Weighted cluster bounds for the two-orbital Kanamori model on the strained honeycomb lattice at n = 7/4

Spin-½ electrons move on an infinite two-dimensional lattice with sites A and B in each cell. Each site i also has a second orbital, labelled i′. Each cell's bonds, with the far end's cell offset in brackets, are of two types:
  α (zigzag chains): B–A(1,0), B–A(0,1), with t = 1, t′ = 0.2
  β (between chains): A–B, with t = 1.4, t′ = 0.28
Each site has three bonds.

  H = Σ_bonds [−t T_ij − t′ T_i′j′] + Σ_sites [U d_i + U₂ d_i′ + ε′ n_i′ + U′ n_i n_i′ − J_H(2 S_i·S_i′ + (1/2) n_i n_i′ − P_ii′)],

with T_ij = Σ_σ (c†_iσ c_jσ + h.c.), n_i = n_i↑ + n_i↓, d_i = n_i↑ n_i↓, S_i the spin at i and P_ij = c†_i↑ c†_i↓ c_j↓ c_j↑ + h.c. Here U = 6, U₂ = 6, ε′ = 2, U′ = 3 and J_H = 1.5. There are n = 7/4 electrons per site, or 7/2 per cell, and e is the ground-state energy per site. How well do clusters of 2 to 4 sites bound e from below?

Bounds are rounded outwards (lower ones down, upper ones up), and levels are rounded down unless marked “about”. Unless stated otherwise, gaps and percentages come from the printed numbers.

Single bonds. Sharing each site's terms equally among its bonds writes H − μ Σ (n_i + n_i′), with μ = 4.3, as a sum of two-site operators h.
  α, 2 per cell: h = −T_12 − 0.2 T_1′2′ + 2(d_1 + d_1′ + d_2 + d_2′) + 0.75(n_1 n_1′ + n_2 n_2′) − (S_1·S_1′ + S_2·S_2′) + 0.5(P_11′ + P_22′) − (23/30)(n_1′ + n_2′) − (43/30)(n_1 + n_2). With N = 0 to 8 electrons the lowest levels are 0, −73/30, −4.1182, −4.4333, −4.4302, −17/6, 0.65 − 0.05√601 ≥ −0.5758, 32/15 and 5.2.
  β, 1 per cell: h = −1.4 T_12 − 0.28 T_1′2′ + 2(d_1 + d_1′ + d_2 + d_2′) + 0.75(n_1 n_1′ + n_2 n_2′) − (S_1·S_1′ + S_2·S_2′) + 0.5(P_11′ + P_22′) − (23/30)(n_1′ + n_2′) − (43/30)(n_1 + n_2). The levels are 0, −17/6, −4.8559, −5.2282, −5.1761, −3.2729, −1.0485, 26/15 and 5.2.
A cell has ⟨Σ (n_i + n_i′)⟩ = 3.5, so e ≥ [2 × (−4.4333) − 5.2282 + 4.3 × 3.5]/2 = 0.4776.

Upper bounds come from trial states. Uncorrelated sites, filled at random so as to minimize just the on-site terms, have energy 2.625. A Hartree–Fock state in a doubled cell (local spins up to 0.50 per orbital, a net spin of 0.12 per site, orbital occupations that differ by up to 0.94 on equivalent sites) gives e ≤ 2.0407. Separate strips holding 5/6 of the bonds, in matrix-product states of bond dimension 120, give e ≤ 1.9857. A gap is the distance from a lower bound to 1.9857, relative to the energy 2.625 − 1.9857 = 0.6393 gained over the uncorrelated sites.

Anderson's clusters. Averaging a ground state over the lattice's symmetries keeps its energy and gives equivalent terms equal means. All sites are equivalent. So if a cluster operator h has the same total coefficient, for each type of term, as one cell of H − μ Σ (n_i + n_i′), then 2e − 3.5μ = ⟨h⟩, which is at least the lowest level λ of h over all sectors of particle number and Sᶻ. Each bound has its own best μ, and a cluster's means refer to a mixture of the lowest states of h with the right density. The table gives the lower bound on e when each total is shared equally, and when the shares are optimized. Sites are named by position, so B10 is site B of cell (1,0).
row | sites | shape | bonds | largest sector | equal weights | optimized | gap | seconds
(a) | A00 B00 A01 | path | 1α 1β | 400 | 1.1250 | 1.3223 | 104% | 0.7
(b) | A00 B00 A01 B01 | path | 1α 2β | 4900 | 1.0019 | 1.3829 | 94% | 9
(c) | A00 B00 A01 A10 | star | 2α 1β | 4900 | 1.3555 | 1.6565 | 51% | 13
With equal weights (b) loses to some smaller cluster.

Number the sites as listed, from 1. Row (a) has bonds α 23, β 12. In its certificate, at μ = 4.28, h is the sum over rows of the coefficient times the average of the operators.
operators | equal share | mean at equal shares (uncertified) | optimized coefficient, rounded
d_i, total 12:
  d_1 | 1/3 | 0.04 | −0.28
  d_2 | 1/3 | 0.17 | 10.42
  d_3 | 1/3 | 0.12 | 1.86
d_i′, total 12:
  d_1′ | 1/3 | 0.001 | 2.33
  d_2′ | 1/3 | 0.01 | 5.78
  d_3′ | 1/3 | 0.004 | 3.89
n_i n_i′, total 4.5:
  n_1 n_1′ | 1/3 | 0.92 | 0.34
  n_2 n_2′ | 1/3 | 0.52 | 2.99
  n_3 n_3′ | 1/3 | 0.72 | 1.17
S_i·S_i′, total −6:
  S_1·S_1′ | 1/3 | 0.21 | −0.88
  S_2·S_2′ | 1/3 | 0.06 | −3.33
  S_3·S_3′ | 1/3 | 0.11 | −1.79
P_ii′, total 3:
  P_11′ | 1/3 | −0.002 | 0.43
  P_22′ | 1/3 | −0.02 | 1.58
  P_33′ | 1/3 | −0.01 | 0.99
n_i′, total −4.56:
  n_1′ | 1/3 | 0.95 | −0.41
  n_2′ | 1/3 | 0.55 | −2.95
  n_3′ | 1/3 | 0.76 | −1.2
n_i, total −8.56:
  n_1 | 1/3 | 0.98 | −0.05
  n_2 | 1/3 | 1.03 | −6.96
  n_3 | 1/3 | 0.99 | −1.55
The terms that leave no choice add −2 T_23 − 0.4 T_2′3′ − 1.4 T_12 − 0.28 T_1′2′.
With 0, 1, 2, … electrons the lowest levels are about 0.00, −7.85, −11.05, −11.89, −12.339, −12.337, −12.333, −11.88, −9.32, −6.27, −1.39, 5.59, 15.76. The proved minimum gives e ≥ [−12.3393 + 4.28 × 3.5]/2 ≥ 1.3203. A separate certificate, not shown, has less rounded coefficients, and its own minimum over all particle numbers gives 1.3223. Equal weights let ⟨n_1′⟩ exceed ⟨n_2′⟩ by 0.40, and the optimum brings both to about 0.76.

Reweighting (a) gains 0.1973, or 23% of its gap at equal weights. By the unrounded bounds of separate runs, reweighting only d_i with d_i′ gives 28% of that gain, only S_i·S_i′ gives 21%, only n_i n_i′ gives 10%, only n_i′ with n_i gives 10% and only P_ii′ gives 3%. Reweighting all but d_i with d_i′ gives 28%, all but S_i·S_i′ gives 93%, all but n_i n_i′ gives 90%, all but n_i′ with n_i gives 38% and all but P_ii′ gives 99%.

The gap 0.6634 of (a) splits among the terms of H by the difference of their uncertified means:
term | coefficient per site | mean in the bound | in the best trial state | part of the gap
T_ij on α bonds | −1 | 1.26432 | 0.32281 | 0.942
T_i′j′ on α bonds | −0.2 | 0.68679 | 0.23073 | 0.091
T_ij on β bonds | −0.7 | 0.93947 | 0.99762 | −0.041
T_i′j′ on β bonds | −0.14 | 0.64199 | 0.44195 | 0.028
d_i | 6 | 0.11071 | 0.07227 | −0.231
d_i′ | 6 | 0.00797 | 0.00236 | −0.034
n_i n_i′ | 2.25 | 0.71767 | 0.72564 | 0.018
S_i·S_i′ | −3 | 0.11929 | 0.15099 | −0.095
P_ii′ | 1.5 | −0.01553 | −0.01043 | 0.008
n_i′ | 2 | 0.76291 | 0.75150 | −0.023

Result: 1.6565 ≤ e ≤ 1.9857, a gap of 51%. The lower bound comes from row (c), by a separate certificate that is not shown. The best mean-field energy found, 2.0407, is too high by 0.0550 to 0.3842.